A sum of squares for a multi-spin Ising model in a transverse field on an infinite decorated chain of four sites per cell

Each site has a spin ½ with Pauli matrices X, Y, Z, and a string is a product of these. H is the sum of h over all shifts of the site numbers by multiples of 4. Enclose the ground-state energy per cell, e₀, for
  (a) h = −4Z₃Z₅Z₆Z₇ − 2X₁ − X₂ − 2X₃ − X₄
  (b) h = Z₃Z₅Z₆Z₇ − 2X₁ − 2X₂ − 2X₃ − 2X₄
  (c) h = 3Z₃Z₅Z₆Z₇ − X₁ − X₂ − X₃ − X₄

Bounds are rounded outwards (lower ones down, upper ones up). Unless stated otherwise, percentages come from the rounded numbers as printed.

(a) Giving each term its own lowest eigenvalue, e₀ ≥ −10. The aim is to write the energy as a constant plus squares A†A, whose means cannot be negative. H is unchanged by shifts. Average the ground state over them, and write ≃ between operators that then have equal means. In A†A, two strings with real coefficients leave a cross term only if they commute, and a relative factor i reverses that. Take
  A₁ = 3 − 6Z₃Z₅Z₆Z₇ + 2iZ₃Y₅Z₆Z₇ + iZ₃Z₅Y₆Z₇ + 2iZ₃Z₅Z₆Y₇
    A₁†A₁ = 54 − 36Z₃Z₅Z₆Z₇ − 24X₅ − 12X₆ − 24X₇ + 4X₅X₆ + 8X₅X₇ + 4X₆X₇ ≃ 54 − 36Z₃Z₅Z₆Z₇ − 24X₁ − 12X₂ − 24X₃ + 4X₁X₂ + 8X₁X₃ + 4X₂X₃
  A₂ = 2X₁ + X₂ − 4X₃ − 3iY₃Z₅Z₆Z₇
    A₂†A₂ = 30 + 4X₁X₂ − 16X₁X₃ − 8X₂X₃ − 24Z₃Z₅Z₆Z₇
Let W = 2A₁†A₁ + A₂†A₂, and compare it with the energy term by term:
operator | coefficient in W | in 24h
Z₃Z₅Z₆Z₇ | 2·(−36) − 24 = −96 | −96
X₁ | 2·(−24) = −48 | −48
X₂ | 2·(−12) = −24 | −24
X₃ | 2·(−24) = −48 | −48
X₄ | 0 | −24
X₁X₂ | 2·4 + 4 = 12 | 0
X₁X₃ | 2·8 − 16 = 0 | 0
X₂X₃ | 2·4 − 8 = 0 | 0
1 | 2·54 + 30 = 138 | 0
So 24h ≃ W − 138 − 24X₄ − 12X₁X₂. As ⟨W⟩ ≥ 0 and no string's mean exceeds 1 in size, e₀ ≥ (−138 − 24 − 12)/24 = −29/4 = −7.25.

For an upper bound, start from the state with X₁ = X₂ = X₃ = X₄ = 1, repeated every four sites. With c = cos θ and s = sin θ, U = exp(iθG/2) has U†PU = cP + i·sPG if P anticommutes with G. Apply U, with all its repeats, for
  G = Z₃Y₅Z₆Z₇, c₁ = 15/17, s₁ = 8/17
Only products of the fixed strings have nonzero means in the starting state, so ⟨Z₃Z₅Z₆Z₇⟩ = s₁ = 8/17, ⟨X₁⟩ = ⟨X₂⟩ = c₁ = 15/17, ⟨X₃⟩ = c₁² = 225/289, ⟨X₄⟩ = 1. This gives ⟨h⟩ = −4·(8/17) − 2·(15/17) − 15/17 − 2·(225/289) − 1 = −2048/289 ≤ −7.0865.

Hence −7.25 ≤ e₀ ≤ −7.0865, a gap of 2.3% of the trial energy's depth below the spectrum's mean (at 0). A ring of 12 sites gives −7.117 (uncertified). Of the unrounded lower bound's slack in that ring, in shares rounded to add up, the squares in turn hold 71%, 29%, and the leftover terms 0%.

(b) Term by term, e₀ ≥ −9. Average as before. Take
  A₁ = 6 + Z₃Z₅Z₆Z₇ − 2X₃ − 2X₅ − 2X₆
    A₁² = 49 + 12Z₃Z₅Z₆Z₇ − 24X₃ − 24X₅ − 24X₆ + 8X₃X₅ + 8X₃X₆ + 8X₅X₆ ≃ 49 + 12Z₃Z₅Z₆Z₇ − 24X₃ − 24X₁ − 24X₂ + 8X₃X₅ + 8X₃X₆ + 8X₁X₂
Let W = A₁²:
operator | in W | in 12h
Z₃Z₅Z₆Z₇ | 12 | 12
X₁ | −24 | −24
X₂ | −24 | −24
X₃ | −24 | −24
X₄ | 0 | −24
X₃X₅ | 8 | 0
X₃X₆ | 8 | 0
X₁X₂ | 8 | 0
1 | 49 | 0
So 12h ≃ W − 49 − 24X₄ − 8X₃X₅ − 8X₃X₆ − 8X₁X₂. Thus e₀ ≥ (−49 − 24 − 8 − 8 − 8)/12 = −97/12 ≥ −8.0834.

For an upper bound, take the state with X₁ = X₂ = X₃ = X₄ = 1, repeated every four sites. Only products of the fixed strings have nonzero means, so ⟨Z₃Z₅Z₆Z₇⟩ = 0. This gives ⟨h⟩ = −2 − 2 − 2 − 2 = −8.

Hence −8.0834 ≤ e₀ ≤ −8, a gap of 1.0% of the trial energy's depth below the spectrum's mean (at 0). A ring of 12 sites gives −8.062.

(c) Term by term, e₀ ≥ −7. Average as before. Take
  A₁ = 12 + 8Z₃Z₅Z₆Z₇ − 3X₅ − 3X₆ − 3X₇
    A₁² = 235 + 192Z₃Z₅Z₆Z₇ − 72X₅ − 72X₆ − 72X₇ + 18X₅X₆ + 18X₅X₇ + 18X₆X₇ ≃ 235 + 192Z₃Z₅Z₆Z₇ − 72X₁ − 72X₂ − 72X₃ + 18X₁X₂ + 18X₁X₃ + 18X₂X₃
  A₂ = 2X₁ + 2X₂ − 4X₃ + 3iY₃Z₅Z₆Z₇
    A₂†A₂ = 33 + 8X₁X₂ − 16X₁X₃ − 16X₂X₃ + 24Z₃Z₅Z₆Z₇
Let W = A₁² + A₂†A₂:
operator | in W | in 72h
Z₃Z₅Z₆Z₇ | 192 + 24 = 216 | 216
X₁ | −72 | −72
X₂ | −72 | −72
X₃ | −72 | −72
X₄ | 0 | −72
X₁X₂ | 18 + 8 = 26 | 0
X₁X₃ | 18 − 16 = 2 | 0
X₂X₃ | 18 − 16 = 2 | 0
1 | 235 + 33 = 268 | 0
So 72h ≃ W − 268 − 72X₄ − 26X₁X₂ − 2X₁X₃ − 2X₂X₃. Thus e₀ ≥ (−268 − 72 − 26 − 2 − 2)/72 = −185/36 ≥ −5.1389.

For an upper bound, start from the state with X₁ = X₂ = X₃ = X₄ = 1, repeated every four sites. Apply U, with all its repeats, for
  G = Z₃Y₅Z₆Z₇, c₁ = 4/5, s₁ = −3/5
Then ⟨Z₃Z₅Z₆Z₇⟩ = s₁ = −3/5, ⟨X₁⟩ = ⟨X₂⟩ = c₁ = 4/5, ⟨X₃⟩ = c₁² = 16/25, ⟨X₄⟩ = 1. This gives ⟨h⟩ = 3·(−3/5) − 4/5 − 4/5 − 16/25 − 1 = −5.04.

Hence −5.1389 ≤ e₀ ≤ −5.04, a gap of 2.0% of the trial energy's depth below the spectrum's mean (at 0). A ring of 12 sites gives −5.060. The squares hold 60%, 22%, and the leftover terms 18%.